A rational local energy for a cosh-type well in four-dimensional hyperbolic space

(a) A particle in four-dimensional hyperbolic space of curvature −1 has H = −∇² + V with V = cosh⁴r + 6 sech⁴r (ħ²/2m = 1), where r is the distance from a fixed point. E₀ is its lowest energy. Bound E₀ by Barta's inequality, with a polynomial factor in the positive function, and by a trial state.
(b) As in (a), with V = 9 cosh⁴r + 6 sech⁴r.

Bounds are rounded outwards (lower ones down, upper ones up). Gaps and percentages come from the rounded numbers as printed.

(a) The ground state has no node, so work among radial states. Here ∇²ψ = ψ″ + 3ψ′ coth r, with weight sinh³r. Put y = sech²r ∈ (0, 1], so that y′ = −2y tanh r, tanh²r = 1 − y and V = 1/y² + 6y².

If ψ > 0 and U = Hψ/ψ, the energy of any gψ is ∫ψ²(g′² + Ug²) with the same weight, so E₀ ≥ inf U.

Take ψ = φ = sech³r. Then
  ψ′/φ = −3 tanh r
  ∇²ψ/φ = −12y
  U = 1/y² + 12y + 6y²
  y²(U − 91/8) = 1 − 91y²/8 + 12y³ + 6y⁴ = (y − 1/2)²(2 + 18y + 6y²) + (25/8)(y − 2/5)² ≥ 0
so E₀ ≥ 91/8 > 11.37.

Take ψ = (1 − y/2)φ with φ = (sech r)^(7/2). Then
  ψ′/φ = (11y/4 − 7/2) tanh r
  ∇²ψ/φ = 7/4 − 181y/8 + 143y²/8
  U = (1/y² − 1/(2y) − 7/4 + 181y/8 − 95y²/8 − 3y³)/(1 − y/2)
  y²(2 − y)(U − 61/5) = 2 − y − 279y²/10 + 1149y³/20 − 95y⁴/4 − 6y⁵ = (y − 1/2)²[(1 − y)(131/20 + 143y/4 + 6y²) + 35/44] + (245/176)(y − 12/35)² ≥ 0
so E₀ ≥ 61/5 = 12.2.

Take ψ = (1 − 23y/16 + 5y²/8)φ with φ = (sech r)^(21/4). It is positive, as 1 − 23y/16 + 5y²/8 = (5/8)(y − 23/20)² + 111/640. Then
  ψ′/φ = (−21/4 + 667y/64 − 185y²/32) tanh r
  ∇²ψ/φ = 189/16 − 19739y/256 + 31261y²/256 − 7585y³/128
  U = (1/y² − 23/(16y) − 179/16 + 19739y/256 − 29725y²/256 + 6481y³/128 + 15y⁴/4)/(1 − 23y/16 + 5y²/8)
  y²(16 − 23y + 10y²)(U − 67/5) = 16 − 23y − 1967y²/5 + 123351y³/80 − 31869y⁴/16 + 6481y⁵/8 + 60y⁶ = (y − 2/5)²[(y − 4/5)²(11303/80 + 7633y/8 + 60y²) + 32(y − 1/2)² + 86/125 + 31y/400] + (444/3125 − 339y/2500) ≥ 0
so E₀ ≥ 67/5 = 13.4.

Upper bound. The mean energy of any trial state is at least E₀. The state ψ = (sech r)^a has ⟨yⁿ⁺¹⟩/⟨yⁿ⟩ = (2a + 2n − 3)/(2a + 2n + 1), and kinetic energy 4a²/(2a + 1). So ⟨H⟩ = 4a²/(2a + 1) + (2a − 1)(2a − 3)/((2a − 7)(2a − 5)) + 6(2a − 1)(2a − 3)/((2a + 1)(2a + 3)), which has a minimum near a = 4.97, and a = 5 gives E₀ ≤ 100/11 + 21/5 + 378/143 = 11393/715 < 15.94.

A more flexible state does better. Take ψ = (1 − 5y/6)φ with φ = sech⁶r, so that ψ′/φ = (20y/3 − 6) tanh r. Averaging over the normalized φ², ⟨yⁿ⁺¹⟩/⟨yⁿ⟩ = (2n + 9)/(2n + 13), so ⟨1/y²⟩ = 99/35, ⟨1/y⟩ = 11/7, ⟨y⟩ = 9/13, ⟨y²⟩ = 33/65, ⟨y³⟩ = 33/85 and ⟨y⁴⟩ = 99/323. Then
  norm = ⟨1 − 5y/3 + 25y²/36⟩ = 1 − 15/13 + 55/156 = 31/156
  kinetic = ⟨36 − 116y + 1120y²/9 − 400y³/9⟩ = 36 − 1044/13 + 2464/39 − 880/51 = 1072/663
  potential = ⟨1/y² − 5/(3y) + 25/36 + 6y² − 10y³ + 25y⁴/6⟩ = 99/35 − 55/21 + 25/36 + 198/65 − 66/17 + 825/646 = 418547/311220
and E₀ ≤ (1072/663 + 418547/311220)/(31/156) < 14.91.

So 13.40 ≤ E₀ ≤ 14.91, a gap of 16% of the zero-point energy (9.61). Numerically (uncertified) E₀ ≈ 14.512. On the same scale the lower bounds 11.37, 12.20 and 13.40 miss it by 33%, 24% and 12%, and the upper bounds 15.94 and 14.91 by 15% and 4.1%.

(b) Put y = sech²r ∈ (0, 1], so that y′ = −2y tanh r, tanh²r = 1 − y and V = 9/y² + 6y².

Take ψ = φ = sech⁷r. Then
  ψ′/φ = −7 tanh r
  ∇²ψ/φ = 28 − 56y
  U = 9/y² − 28 + 56y + 6y²
  y²(U − 193/6) = 9 − 361y²/6 + 56y³ + 6y⁴ = (y − 2/3)²(37/6 + 64y + 6y²) + (49/3)(y − 13/21)² ≥ 0
so E₀ ≥ 193/6 > 32.16.

Take ψ = (1 − 3y/5)φ with φ = sech⁸r. Then
  ψ′/φ = (6y − 8) tanh r
  ∇²ψ/φ = 40 − 114y + 66y²
  U = (9/y² − 27/(5y) − 40 + 114y − 60y² − 18y³/5)/(1 − 3y/5)
  y²(5 − 3y)(U − 4451/132) = 45 − 27y − 48655y²/132 + 29531y³/44 − 300y⁴ − 18y⁵ = (y − 2/3)²[(1 − y)(4173/44 + 342y + 18y²) + 381/88] + (1525/264)(y − 2/5)² ≥ 0
so E₀ ≥ 4451/132 > 33.71.

Upper bound. The state ψ = (sech r)^a has ⟨yⁿ⁺¹⟩/⟨yⁿ⟩ = (2a + 2n − 3)/(2a + 2n + 1), and kinetic energy 4a²/(2a + 1). So ⟨H⟩ = 4a²/(2a + 1) + 9(2a − 1)(2a − 3)/((2a − 7)(2a − 5)) + 6(2a − 1)(2a − 3)/((2a + 1)(2a + 3)), which has a minimum near a = 7.84, and a = 8 gives E₀ ≤ 256/17 + 195/11 + 1170/323 = 129359/3553 < 36.41.

So 33.71 ≤ E₀ ≤ 36.41, a gap of 13% of the zero-point energy (20.8). Numerically (uncertified) E₀ ≈ 35.751. On the same scale the lower bounds 32.16 and 33.71 miss it by 17% and 9.8%, and the upper by 3.2%.